# Turning a rounded numerical certificate into a proof: the out-of-plane π electrons of ethynol with its C1–C2 bond stretched to 1.35 Å

Ethynol (C₂H₂O, SMILES C#CO, with its heavy atoms numbered from the left), with its C1–C2 bond stretched from 1.20 to 1.35 Å. We keep 4 electrons in 3 localized RHF/cc-pVDZ orbitals, and freeze the other 18. Filled in the mean field: 1 = p(O), 2 = π(C1–C2). Empty: 3 = π*(C1–C2).

H = Σ h_pq E_pq + ½ Σ (pq|rs) (E_pq E_rs − δ_qr E_ps), where E_pq = a†_p↑ a_q↑ + a†_p↓ a_q↓. It is defined by these rounded integrals, in units of 10 millihartree, with h_pq = h_qp and (pq|rs) = (qp|rs) = (rs|pq). Any others are zero.
h11 = −184, h22 = −135, h33 = −113, h12 = −10, h13 = −5, h23 = 14
(11|11) = 74, (11|22) = 26, (11|33) = 33, (22|22) = 46, (22|33) = 46, (33|33) = 50
(12|12) = 1, (13|13) = 4, (23|23) = 13
(11|12) = 1, (11|13) = 11, (11|23) = −8, (22|13) = −4, (22|23) = 1, (33|12) = 1, (33|13) = −3, (33|23) = −3
(12|23) = −3, (13|23) = −1

Proved bounds are rounded outwards, and the gaps between them come from the printed numbers. Means, estimates and other approximate numbers below are rounded one at a time, so a list of them can miss its exact total in the last digit, and one that shows as zero may just be small.

Let E be the lowest energy of 4 electrons with total spin 0. A numerical solver can find a sum of squares that nearly equals H − L, but its output is inexact, so it proves nothing as it stands. The aim is to repair it while giving up as little of L as possible. We keep very few digits here, so that the cost of each step shows.

## A trial state

H is small enough to diagonalize numerically, so we use the ground state and its energy to choose a short trial state, allowing up to nine configurations and 30 determinants in all. For an upper bound, mix these configurations, where |↑↓2⟩ means a†_1↑ a†_2↓ a†_3↑ a†_3↓ acting on the vacuum, and so on:
φ1 = |220⟩
φ2 = |202⟩
φ3 = |↑↓2⟩ − |↓↑2⟩
φ4 = |022⟩
The determinant |220⟩ has the energy −2·184 − 2·135 + 74 + 46 + 4·26 − 2·1 = −416. By the Slater–Condon rules, the lower triangle of ⟨φi|H + 416|φj⟩ is
φ1: 0
φ2: 13, 70
φ3: 2, −12, 178
φ4: 4, 1, −14, 174
Take ψ = 50 φ1 − 9 φ2 − φ3 − φ4. Then ⟨ψ|H + 416|ψ⟩ = −6504 and ⟨ψ|ψ⟩ = 2584, so E ≤ −416 − 6504/2584 ≤ −418.51.

## The solver's answer

Let e_pqrs = E_pq E_rs − δ_qr E_ps, n_p = E_pp and T_pq = E_pq + E_qp, with numbers in place of subscripts, as in e1123, let N count the electrons, and let S² be the square of their total spin. P_pp = a_p↓ a_p↑ and P_pq = a_q↓ a_p↑ + a_p↓ a_q↑ remove singlet pairs. R_pq = (√2 a_q↑ a_p↑, a_q↓ a_p↑ + a_q↑ a_p↓, √2 a_q↓ a_p↓) removes a triplet pair. Products of vectors are summed over their components. We give the solver a small penalty, refined over three runs, that favours using fewer operators. Here we let the solver use only the P and R and their adjoints. The solver says that H − L ≈ Σ G_XY X†Y + Z, with L = −418.55, where
Z = (N − 4)(−15.6 − 8.5 n1 + 27.3 n2 − 1.5 n3 − 5.6 T12 − 2.5 T13 − 2.9 T23) + 10.2 S²
vanishes on the states in question. G should be positive semidefinite, which would make the first part a sum of squares. It has these blocks, shown by their lower triangles.

Block 1:
P11: 0
P22: 0.3, 2.3
P33: 1.7, 12.4, 68.1
P12: 0, −0.3, −1.7, 0
P13: 0, 0.1, 0.5, 0, 0
P23: 0, −0.2, −0.9, 0, 0, 0

Block 2:
P11†: 106.2
P22†: 0.7, 4.4
P33†: 2.3, 0.6, 0.2
P12†: 6.7, 5.9, 0.7, 11.7
P13†: 13.5, −3.1, −1, −2.5, 31.1
P23†: 0, 4, 0.8, −2.3, 2.8, 24.2

Block 3:
R12†: 0.5
R13†: −2.6, 17
R23†: −0.8, 3.8, 1.1

## What is wrong with it

First, the identity isn't exact. To find the error ε = H − L − Z − Σ G X†Y, put everything in normal order, using
P_pr†P_qs = e_pqrs + e_psrq, halved for each P with two equal indices
R_pr†R_qs = e_pqrs − e_psrq
The adjoints of P and R give the same two-electron terms, along with one-electron terms and constants from their commutators. An operator and its adjoint have the same mean in a real state, so we count them together. For example, here are a few coefficients in H, less those in Z and in each block that has them:
e1111: 37 + 16.15 − 53.1 = 0.05
e1122: 26 − 13.7 − 11.7 − 0.5 = 0.1
e1331: 4 + 10.2 − 31.1 + 17 = 0.1
e2223: 2 + 5.8 + 0.4 − 8 = 0.2
e2332: 13 + 10.2 − 24.2 + 1.1 = 0.1
Altogether,
ε = −0.25 − 0.05 E11 + 0.2 E13 − 0.05 E22 − 0.4 E23 + 0.25 E33 + 0.05 e1111 − 0.2 e1112 + 0.1 e1122 + 0.2 e1223 − 0.2 e1231 + 0.1 e1331 + 0.2 e2223 + 0.1 e2332

Second, an optimal G has eigenvalues at zero, and rounding pushes some of them below it. The blocks' lowest eigenvalues, rounded down and checked exactly, are −0.101, 0.031 and −0.055.

## The crudest repair

The mean of each E is at most 2 in size, and that of each e at most 4. Adding up the sizes of the coefficients gives ε ≥ −0.25 − 2·0.95 − 4·1.15 = −6.75. A block whose lowest eigenvalue is −η is at least −η Σ X†X, and each X†X is at most its largest eigenvalue:
block 1: Σ X†X ≤ 1 + 1 + 1 + 2 + 2 + 2 = 9
block 3: Σ X†X ≤ 6 + 6 + 6 = 18
So E ≥ −418.55 − 6.75 − 9·0.101 − 18·0.055 = −427.199.

## Using the number of pairs

That allows every term of ε to be as bad as the limits of 2 and 4 permit, all at once, although its mean in ψ is only about 0.05. A better way is to treat ε like a Hamiltonian. For a fixed number of particles it is a constant plus a sum over pairs, with its one-particle part shared among each particle's partners. So it is at least that constant, plus the number of singlet pairs times the lowest singlet eigenvalue of that two-particle matrix, and the same for triplets. Here the electrons form 3 singlet and 3 triplet pairs, and the 2 holes 1 and 0. With the eigenvalues rounded down,
by electrons, ε ≥ −0.25 − 3·0.156 − 3·0.074 = −0.94
by holes, ε ≥ 0.15 − 0.283 = −0.133

The same method applies to the sum of the terms −η Σ X†X, whose mean in ψ is about −0.40. By electrons, it is at least −0.99 + 3·0.018 + 3·0.11 = −0.606. By holes, it is at least −0.909 + 0.404 = −0.505. So E ≥ −418.55 − 0.133 − 0.505 = −419.188.

## Letting the pair blocks absorb the errors

An error only matters in the directions where G is nearly zero. Elsewhere G can absorb it for nothing. The blocks of P and R are themselves a two-particle matrix for electrons, and those of their adjoints are one for holes. So add ε, and the terms −η Σ X†X of all the other blocks, to one of these before taking its lowest eigenvalues.
With block 1, by electrons, the sum is at least −1.24 + 3·0.071 + 3·0.036 = −0.919.
With blocks 2 and 3, by holes, the sum is at least −0.759 + 0.346 = −0.413.
So E ≥ −418.55 − 0.413 = −418.963.
We try the remaining repairs only by holes.

## Raising only the cheap diagonal entries

Adding η to every diagonal entry of a block costs η times the mean of Σ X†X. It may be cheaper to raise only the entries that its negative directions need, and among those to prefer an X†X with a small mean in ψ.
In block 1 the means are about 1.00, 0.97, 0.03, 1.94, 0.06 and 0.00. Adding 0.12 for P11, 0.09 for P12, 0.08 for P13 and 0.16 for P23 makes it positive.
With these in place of the terms in η, the sum by holes is at least −0.63 + 0.331 = −0.299. So E ≥ −418.55 − 0.299 = −418.849.

## Writing out the squares instead

Another way to make a block positive is to write it as explicit squares. Complete the square on its largest diagonal entry, round the coefficients, and repeat until only rounding errors are left. Squares are positive however they are rounded, and what is left of the block joins ε.
block 1: 68.1|P33 + 0.02 P11 + 0.18 P22 − 0.02 P12 + 0.01 P13 − 0.01 P23|²
With no terms in η, the sum by holes is then at least 0.1346 − 0.436 = −0.3014. So E ≥ −418.55 − 0.3014 = −418.8514.

## What each repair costs

| repair | loss from L, in millihartree |
| --- | --- |
| adding up the sizes | 86.5 |
| counting pairs | 6.38 |
| absorbing the errors | 4.13 |
| raising only the cheap entries | 2.99 |
| writing out the squares | 3.01 |

## Result

So, rounding outwards, −418.85 ≤ E ≤ −418.51 is proved for this Hamiltonian. The window is 0.34 wide (about 3.4 millihartree). Diagonalizing in floating point gives E ≈ −418.55, which isn't part of the proof.

# The same method for the out-of-plane π electrons of ethynol with its C1–C2 bond stretched to 1.75 Å

Ethynol (C₂H₂O, SMILES C#CO, with its heavy atoms numbered from the left), with its C1–C2 bond stretched from 1.20 to 1.75 Å. We keep 4 electrons in 3 localized RHF/cc-pVDZ orbitals, and freeze the other 18. Filled in the mean field: 1 = p(O), 2 = π(C1–C2). Empty: 3 = π*(C1–C2).

H = Σ h_pq E_pq + ½ Σ (pq|rs) (E_pq E_rs − δ_qr E_ps), where E_pq = a†_p↑ a_q↑ + a†_p↓ a_q↓. It is defined by these rounded integrals, in units of 10 millihartree, with h_pq = h_qp and (pq|rs) = (qp|rs) = (rs|pq). Any others are zero.
h11 = −174, h22 = −119, h33 = −115, h12 = −3, h13 = −6, h23 = 6
(11|11) = 71, (11|22) = 20, (11|33) = 39, (22|22) = 46, (22|33) = 35, (33|33) = 51
(12|12) = 1, (13|13) = 7, (23|23) = 8
(11|12) = −1, (11|13) = 12, (11|23) = −7, (22|12) = −1, (22|13) = −4, (22|23) = 7, (33|12) = 2, (33|13) = −4, (33|23) = −7
(12|13) = −1, (12|23) = −2, (13|23) = 1

Let E be the lowest energy of 4 electrons with total spin 0.

## A trial state

H is small enough to diagonalize numerically, so we use the ground state and its energy to choose a short trial state, allowing up to nine configurations and 30 determinants in all. For an upper bound, mix these configurations, where |2↑↓⟩ means a†_1↑ a†_1↓ a†_2↑ a†_3↓ acting on the vacuum, and so on:
φ1 = |220⟩
φ2 = |202⟩
φ3 = |022⟩
φ4 = |2↑↓⟩ − |2↓↑⟩
The determinant |220⟩ has the energy −2·174 − 2·119 + 71 + 46 + 4·20 − 2·1 = −391. By the Slater–Condon rules, the lower triangle of ⟨φi|H + 391|φj⟩ is
φ1: 0
φ2: 8, 77
φ3: 7, 1, 144
φ4: 0, −28, 2, 66
Take ψ = 100 φ1 − 12 φ2 − 5 φ3 − 5 φ4. Then ⟨ψ|H + 391|ψ⟩ = −13002 and ⟨ψ|ψ⟩ = 10219, so E ≤ −391 − 13002/10219 ≤ −392.27.

## The solver's answer

Here we let the solver use only the P and R and their adjoints. The solver says that H − L ≈ Σ G_XY X†Y + Z, with L = −392.3, where
Z = (N − 4)(−20.2 − 3.2 n1 + 17.2 n2 + 4.2 n3 − 2.1 T12 − 2.8 T13 − 6.8 T23) + 8.4 S²
vanishes on the states in question. G should be positive semidefinite, which would make the first part a sum of squares. It has these blocks, shown by their lower triangles.

Block 1:
P11: 0.1
P22: 0.3, 0.8
P33: 2.6, 6.4, 54.8
P12: 0, 0.1, 0.5, 0
P13: −0.1, −0.1, −1.2, 0, 0
P23: 0, 0, −0.2, 0, 0, 0

Block 2:
P11†: 89.8
P22†: 0.7, 23.4
P33†: 4.4, 1.6, 0.4
P12†: 1.1, 1, 0.5, 9.8
P13†: 14.8, −1.9, −0.1, −0.6, 28.7
P23†: −1, 13.8, 0, −1.6, 2.5, 17.1

Block 3:
R12†: 0.4
R13†: 0.4, 13.4
R23†: −0.4, 1.5, 0.7

## What is wrong with it

First, the identity isn't exact.
For example, here are a few coefficients in H, less those in Z and in each block that has them:
e1111: 35.5 + 9.5 − 0.05 − 44.9 = 0.05
e1113: 24 + 5.6 + 0.2 − 29.6 = 0.2
e1133: 39 + 3.2 − 28.7 − 13.4 = 0.1
e1233: 4 + 4.2 − 5 − 3 = 0.2
e1331: 7 + 8.4 − 28.7 + 13.4 = 0.1
Altogether,
ε = −0.3 − 0.4 E12 − 0.2 E13 + 0.1 E22 + 0.05 e1111 + 0.2 e1113 + 0.1 e1133 + 0.2 e1233 + 0.1 e1331 + 0.2 e1333

Second, an optimal G has eigenvalues at zero, and rounding pushes some of them below it. The blocks' lowest eigenvalues, rounded down and checked exactly, are −0.079, −0.013 and 0.009.

## The crudest repair

Adding up the sizes of the coefficients gives ε ≥ −0.3 − 2·0.7 − 4·0.85 = −5.1. A block whose lowest eigenvalue is −η is at least −η Σ X†X, and each X†X is at most its largest eigenvalue:
block 1: Σ X†X ≤ 1 + 1 + 1 + 2 + 2 + 2 = 9
block 2: Σ X†X ≤ 1 + 1 + 1 + 2 + 2 + 2 = 9
So E ≥ −392.3 − 5.1 − 9·0.079 − 9·0.013 = −398.228.

## Using the number of pairs

That allows every term of ε to be as bad as the limits of 2 and 4 permit, all at once, although its mean in ψ is only about 0.00. A better way is to treat ε like a Hamiltonian. Here the electrons form 3 singlet and 3 triplet pairs, and the 2 holes 1 and 0. With the eigenvalues rounded down,
by electrons, ε ≥ −0.3 − 3·0.096 − 3·0.027 = −0.669
by holes, ε ≥ 0.2 − 0.374 = −0.174

The same method applies to the sum of the terms −η Σ X†X, whose mean in ψ is about −0.33. By electrons, it is at least −0.117 − 3·0.158 + 3·0.026 = −0.513. By holes, it is at least −0.711 + 0.29 = −0.421. So E ≥ −392.3 − 0.174 − 0.421 = −392.895.

## Letting the pair blocks absorb the errors

The blocks of P and R are themselves a two-particle matrix for electrons, and those of their adjoints are one for holes. So add ε, and the terms −η Σ X†X of all the other blocks, to one of these before taking its lowest eigenvalues.
With block 1, by electrons, the sum is at least −0.417 − 3·0.088 − 3·0.001 = −0.684.
With blocks 2 and 3, by holes, the sum is at least −0.511 + 0.181 = −0.33.
So E ≥ −392.3 − 0.33 = −392.63.
We try the remaining repairs only by holes.

## Raising only the cheap diagonal entries

In block 1 the means are about 1.00, 0.98, 0.02, 1.96, 0.03 and 0.01. Adding 0.07 for P11, 0.03 for P22, 0.05 for P12, 0.21 for P13 and 0.04 for P23 makes it positive.
With these in place of the terms in η, the sum by holes is at least −0.5 + 0.282 = −0.218. So E ≥ −392.3 − 0.218 = −392.518.

## Writing out the squares instead

block 1: 54.8|P33 + 0.05 P11 + 0.12 P22 + 0.01 P12 − 0.02 P13|²
With no terms in η, the sum by holes is then at least 0.11908 − 0.121 = −0.00192. So E ≥ −392.3 − 0.00192 = −392.30192.

## What each repair costs

| repair | loss from L, in millihartree |
| --- | --- |
| adding up the sizes | 59.3 |
| counting pairs | 5.95 |
| absorbing the errors | 3.30 |
| raising only the cheap entries | 2.18 |
| writing out the squares | 0.0192 |

## Result

So, rounding outwards, −392.31 ≤ E ≤ −392.27 is proved for this Hamiltonian. The window is 0.04 wide (about 0.40 millihartree). Diagonalizing in floating point gives E ≈ −392.29, which isn't part of the proof.

# The same method for the out-of-plane π electrons of ethynol with its C1–C2 bond stretched to 2.05 Å

Ethynol (C₂H₂O, SMILES C#CO, with its heavy atoms numbered from the left), with its C1–C2 bond stretched from 1.20 to 2.05 Å. We keep 4 electrons in 3 localized RHF/cc-pVDZ orbitals, and freeze the other 18. Filled in the mean field: 1 = p(O), 2 = p(C1). Empty: 3 = p(C2).

H = Σ h_pq E_pq + ½ Σ (pq|rs) (E_pq E_rs − δ_qr E_ps), where E_pq = a†_p↑ a_q↑ + a†_p↓ a_q↓. It is defined by these rounded integrals, in units of 10 millihartree, with h_pq = h_qp and (pq|rs) = (qp|rs) = (rs|pq). Any others are zero.
h11 = −164, h22 = −119, h33 = −108, h12 = −1, h13 = 7, h23 = −1
(11|11) = 70, (11|22) = 17, (11|33) = 42, (22|22) = 53, (22|33) = 25, (33|33) = 56
(13|13) = 8, (23|23) = 2
(11|12) = −1, (11|13) = −12, (11|23) = 4, (22|13) = 3, (22|23) = −6, (33|12) = 1, (33|13) = 5, (33|23) = 5
(12|13) = 1, (13|23) = 1

Let E be the lowest energy of 4 electrons with total spin 0.

## A trial state

H is small enough to diagonalize numerically, so we use the ground state and its energy to choose a short trial state, allowing up to nine configurations and 30 determinants in all. For an upper bound, mix these configurations, where |220⟩ means a†_1↑ a†_1↓ a†_2↑ a†_2↓ acting on the vacuum, and so on:
φ1 = |220⟩
φ2 = |022⟩
φ3 = |202⟩
The determinant |220⟩ has the energy −2·164 − 2·119 + 70 + 53 + 4·17 = −375. By the Slater–Condon rules, the lower triangle of ⟨φi|H + 375|φj⟩ is
φ1: 0
φ2: 8, 126
φ3: 2, 0, 109
Take ψ = 50 φ1 − 3 φ2 − φ3. Then ⟨ψ|H + 375|ψ⟩ = −1357 and ⟨ψ|ψ⟩ = 2510, so E ≤ −375 − 1357/2510 ≤ −375.54.

## The solver's answer

Here we let the solver use only the P and R and their adjoints. The solver says that H − L ≈ Σ G_XY X†Y + Z, with L = −375.57, where
Z = (N − 4)(−8.8 + 8.3 n1 + 8.6 n2 − 8.8 n3 − 1.1 T12 + 3.7 T13 + 4.6 T23)
vanishes on the states in question. G should be positive semidefinite, which would make the first part a sum of squares. It has these blocks, shown by their lower triangles.

Block 1:
P11: 0.3
P22: 0.1, 0
P33: 4.7, 1.4, 73.4
P12: 0.1, 0, 1, 0
P13: 0.1, 0, 2.1, 0, 0.1
P23: 0, 0, 0.4, 0, 0, 0

Block 2:
P11†: 53.1
P22†: −0.1, 35.7
P33†: 3.3, 0.6, 0.2
P12†: 0, 1.1, 0, 0
P13†: −15.9, 0, −0.9, 0.2, 25.2
P23†: 1, −10.6, 0, −0.4, 1.5, 13.6

Block 3:
R12†: 0
R13†: −0.8, 17.3
R23†: 0.4, 0.5, 11.6

## What is wrong with it

First, the identity isn't exact.
For example, here are a few coefficients in H, less those in Z and in each block that has them:
e1113: −24 − 7.4 − 0.2 + 31.8 = 0.2
e1133: 42 + 0.5 − 0.1 − 25.2 − 17.3 = −0.1
e1233: 2 + 2.2 − 3 − 1 = 0.2
e1322: 6 − 7.4 + 0.8 + 0.8 = 0.2
e1333: 10 − 7.4 − 4.2 + 1.8 = 0.2
Altogether,
ε = 0.37 − 0.1 E11 − 0.4 E12 − 0.6 E13 − 0.3 E22 + 0.1 E33 + 0.2 e1113 + 0.1 e1122 − 0.1 e1133 + 0.2 e1233 + 0.2 e1322 + 0.2 e1333 + 0.05 e2222

Second, an optimal G has eigenvalues at zero, and rounding pushes some of them below it. The blocks' lowest eigenvalues, rounded down and checked exactly, are −0.068, −0.048 and −0.053.

## The crudest repair

Adding up the sizes of the coefficients gives ε ≥ 0.37 − 2·1.5 − 4·1.05 = −6.83. A block whose lowest eigenvalue is −η is at least −η Σ X†X, and each X†X is at most its largest eigenvalue:
block 1: Σ X†X ≤ 1 + 1 + 1 + 2 + 2 + 2 = 9
block 2: Σ X†X ≤ 1 + 1 + 1 + 2 + 2 + 2 = 9
block 3: Σ X†X ≤ 6 + 6 + 6 = 18
So E ≥ −375.57 − 6.83 − 9·0.068 − 9·0.048 − 18·0.053 = −384.398.

## Using the number of pairs

That allows every term of ε to be as bad as the limits of 2 and 4 permit, all at once, although its mean in ψ is only about 0.07. A better way is to treat ε like a Hamiltonian. Here the electrons form 3 singlet and 3 triplet pairs, and the 2 holes 1 and 0. With the eigenvalues rounded down,
by electrons, ε ≥ 0.37 − 3·0.196 − 3·0.121 = −0.581
by holes, ε ≥ −0.13

The same method applies to the sum of the terms −η Σ X†X, whose mean in ψ is about −0.32. By electrons, it is at least −1.386 + 3·0.076 + 3·0.202 = −0.552. By holes, it is at least −0.612 + 0.176 = −0.436. So E ≥ −375.57 − 0.13 − 0.436 = −376.136.

## Letting the pair blocks absorb the errors

The blocks of P and R are themselves a two-particle matrix for electrons, and those of their adjoints are one for holes. So add ε, and the terms −η Σ X†X of all the other blocks, to one of these before taking its lowest eigenvalues.
With block 1, by electrons, the sum is at least −1.016 − 3·0.02 + 3·0.081 = −0.833.
With blocks 2 and 3, by holes, the sum is at least −0.742 + 0.393 = −0.349.
So E ≥ −375.57 − 0.349 = −375.919.
We try the remaining repairs only by holes.

## Raising only the cheap diagonal entries

In block 1 the means are about 1.00, 1.00, 0.00, 1.99, 0.00 and 0.01. Adding 0.06 for P11, 0.08 for P22, 0.06 for P12, 0.09 for P13 and 0.03 for P23 makes it positive.
With these in place of the terms in η, the sum by holes is at least −0.63 + 0.373 = −0.257. So E ≥ −375.57 − 0.257 = −375.827.

## Writing out the squares instead

block 1: 73.4|P33 + 0.06 P11 + 0.02 P22 + 0.01 P12 + 0.03 P13 + 0.01 P23|²
With no terms in η, the sum by holes is then at least −0.08508 − 0.255 = −0.34008. So E ≥ −375.57 − 0.34008 = −375.91008.

## What each repair costs

| repair | loss from L, in millihartree |
| --- | --- |
| adding up the sizes | 88.3 |
| counting pairs | 5.66 |
| absorbing the errors | 3.49 |
| raising only the cheap entries | 2.57 |
| writing out the squares | 3.40 |

## Result

So, rounding outwards, −375.83 ≤ E ≤ −375.54 is proved for this Hamiltonian. The window is 0.29 wide (about 2.9 millihartree). Diagonalizing in floating point gives E ≈ −375.57, which isn't part of the proof.